Bounds from closed walks for the attractive Hubbard model on the simple cubic lattice at n = 1

Spin-½ electrons move on an infinite three-dimensional lattice. The bond vectors, in the lattice basis, are (1,0,0), (0,1,0), (0,0,1). Each site has six bonds.

  H = −Σ_bonds t T_ij + Σ_sites U d_i,

with T_ij = Σ_σ (c†_iσ c_jσ + h.c.), n_i = n_i↑ + n_i↓ and d_i = n_i↑ n_i↓. Here t = 1 and U = −2. There is n = 1 electron per site, and e is the ground-state energy per site. What do closed walks prove about e and ⟨d⟩?

Bounds are rounded outwards (lower ones down, upper ones up). Gaps come from the printed bounds, as does the percentage after “at least”, which is rounded down.

The Langer–Mattis bound. The lattice is bipartite, so averaging over particle–hole conjugation makes every ⟨n_iσ⟩ = ½. Then b_iσ = (2n_i,−σ − 1)c_iσ has {b, b†} = 1 and ⟨{c, b†}⟩ = 0, so c and b obey Pauli's principle as two orbitals would. Since d = (c†b + b†c)/4 + n_σ/2, H is quadratic in them apart from U/4 per site, and a level ε of the hopping matrix gives the block [[ε, −0.25], [−0.25, 0]] for each spin. Filling the negative levels gives
  e ≥ −0.5 − avg √(ε² + 0.25),
where avg is the mean over that matrix's spectrum. The Fermi sea in a staggered potential ±Δ, averaged over its sign, has ⟨d_i⟩ = ¼ + m_i², m_i being its staggered shift of ⟨n_i↑⟩. With |U|m² ≥ 2Δm − Δ²/|U|,
  e ≤ −0.5 + Δ²/2 − avg √(ε² + Δ²).

The band is ε = −2 cos k₁ − 2 cos k₂ − 2 cos k₃. Let w count the walks of j steps to each site. Then Σw², averaged over the start, is M_2j = avg ε^2j.
  From the origin, by j:
    1: 1 on (−1,0,0), (0,−1,0), (0,0,−1), (0,0,1), (0,1,0), (1,0,0). Σw² = 6.
    2: 6 on (0,0,0); 2 on (−1,−1,0), (−1,0,−1), (−1,0,1), (−1,1,0), (0,−1,−1), (0,−1,1), (0,1,−1), (0,1,1), (1,−1,0), (1,0,−1), (1,0,1), (1,1,0); 1 on (−2,0,0), (0,−2,0), (0,0,−2), (0,0,2), (0,2,0), (2,0,0). Σw² = 90.
    3: 15 on 6 sites; 6 on 8 sites; 3 on 24 sites; 1 on 6 sites. Σw² = 1860.
    4: 90 on (0,0,0); 48 on 12 sites; 28 on 6 sites; 12 on 24 sites; 6 on 12 sites; 4 on 24 sites; 1 on 6 sites. Σw² = 44730.
    5: 310 on 6 sites; 180 on 8 sites; 110 on 24 sites; 45 on 6 sites; 30 on 24 sites; 20 on 24 sites; 10 on 24 sites; 5 on 24 sites; 1 on 6 sites. Σw² = 1172556.
    6: 1860 on (0,0,0); 1200 on 12 sites; 795 on 6 sites; 480 on 24 sites; 300 on 12 sites; 210 on 24 sites; 90 on 8 sites; 66 on 6 sites; 60 on 48 sites; 30 on 24 sites; 20 on 12 sites; 15 on 24 sites; 6 on 24 sites; 1 on 6 sites. Σw² = 32496156.
So M_2 = 6, M_4 = 90, M_6 = 1860, M_8 = 44730, M_10 = 1172556 and M_12 = 32496156.

In x = ε², the square root has negative even derivatives and positive odd ones. So Gauss's quadrature overestimates its mean, and Radau's, with an extra node at x = 0, underestimates it.
  One Gauss node, at M_2: e ≥ −0.5 − √(6 + 0.25) ≥ −3.0000.
  One Radau node, at M_4/M_2 = 15 with weight M_2²/M_4 = 0.4, and Δ = 0.7: −0.5 + 0.245 − (0.6) × 0.7 − (0.4)√(15 + 0.49) gives e ≤ −2.2492.
More nodes are zeros of the orthogonal polynomials P_(j+1) = εP_j − a_j P_(j−1), with a_j = 6, 9, 85/9, 77/9, 60849/6545, ≈8.9000. Numbers marked ≈ are rounded from exact fractions, which the later steps use. An equation with ≈ has rounded coefficients, and the nodes solve the exact one. Each sum is of weight × square root, and its bound is certified from unrounded values.
  Gauss, to M_6: 9x² − 220x + 510 = 0 at 2.59330 and 21.85114; 0.82310 × 1.68621 + 0.17690 × 4.70118 ≈ 2.21956, so e ≥ −2.7196.
  Radau, to M_8, Δ = 0.52: x² − 33x + 185 = 0 at 7.15923 and 25.84077; 0.41622 × 0.52000 + 0.48633 × 2.72573 + 0.09745 × 5.10991 ≈ 2.04000, so e ≤ −2.4048.
  Gauss, to M_10: x³ − 42.297x² + 412.26x − 526.83 ≈ 0 at 1.50080, 12.33279 and 28.46343; 0.67197 × 1.32318 + 0.26938 × 3.54722 + 0.05865 × 5.35849 ≈ 2.15896, so e ≥ −2.6590.
  Radau, to M_12, Δ = 0.43: x³ − 51.197x² + 705.96x − 2173.3 ≈ 0 at 4.315056, 16.672116 and 30.209840; 0.315323 × 0.430000 + 0.479882 × 2.121310 + 0.166760 × 4.105730 + 0.038035 × 5.513142 ≈ 2.047931, so e ≤ −2.4554.
Walks of 16 steps give −2.6364 ≤ e ≤ −2.4770, and of 24 steps give −2.6209 ≤ e ≤ −2.4943, and of 32 steps give −2.6168 ≤ e ≤ −2.5009, in 0.1 s. By Radau's rule the lower formula is at most −2.6128.

Anderson's bound instead spreads one cell of H − μN over equivalent terms of an operator h on the sites 001 010 011 012 021 111, numbered from 1, and takes its lowest level over all particle numbers. Sites are named by position, so 100 is the site at (1,0,0). The best weights, at μ = −1, round to
  h = −3(T_13 + T_23 + T_34 + T_35 + T_36)/5 − 2 d_3 + n_3.
With 0, 1, 2, … electrons the lowest levels are about 0.00, −0.93, −2.229, −2.229, −2.229, −2.229, −2.229, −2.229, −2.229, −2.229, −2.229, −0.93, 0.00. The proved minimum gives e ≥ −2.2295 − 1 = −3.2295.
Below, U varies, and the best bounds' gap is relative to U/2 minus the upper bound.
U | Langer–Mattis | cluster | upper bound | gap
−0.5 | −2.1505 | −2.8112 | −2.1081 | 2.3%
−1 | −2.2952 | −2.9450 | −2.2371 | 3.3%
−2 | −2.6168 | −3.2295 | −2.5009 | 7.7%
−4 | −3.3465 | −3.8636 | −3.1002 | 22%
−8 | −4.9963 | −5.3467 | −4.6710 | 48%
The cluster is better in no row. At large |U| the two formulas tend to U/2 − 12/|U| and U/2 − 6/|U|.

At U = −2, a Hartree–Fock state with no appreciable local spins and about equal densities on all sites improves the upper bound to −2.5029, so at least 1% of the gap between the two 32-step bounds lies on the upper side. Thus −2.6168 ≤ e ≤ −2.5029. The lower bound comes from walks of 32 steps, by a separate certificate that is not shown. Since e is concave in U with slope ⟨d⟩, the chord to U = 0 gives ⟨d⟩ ≥ (−2.0187 + 2.5029)/2 ≥ 0.242, no better than the obvious ¼, and that to U = −8 gives ⟨d⟩ ≤ (−2.5029 + 4.9963)/6 ≤ 0.416. The bound −2.0187 at U = 0 is from the same Gauss rule. Uncertified, the 32-step lower bound's slope is 0.339, and the best trial state has 0.250.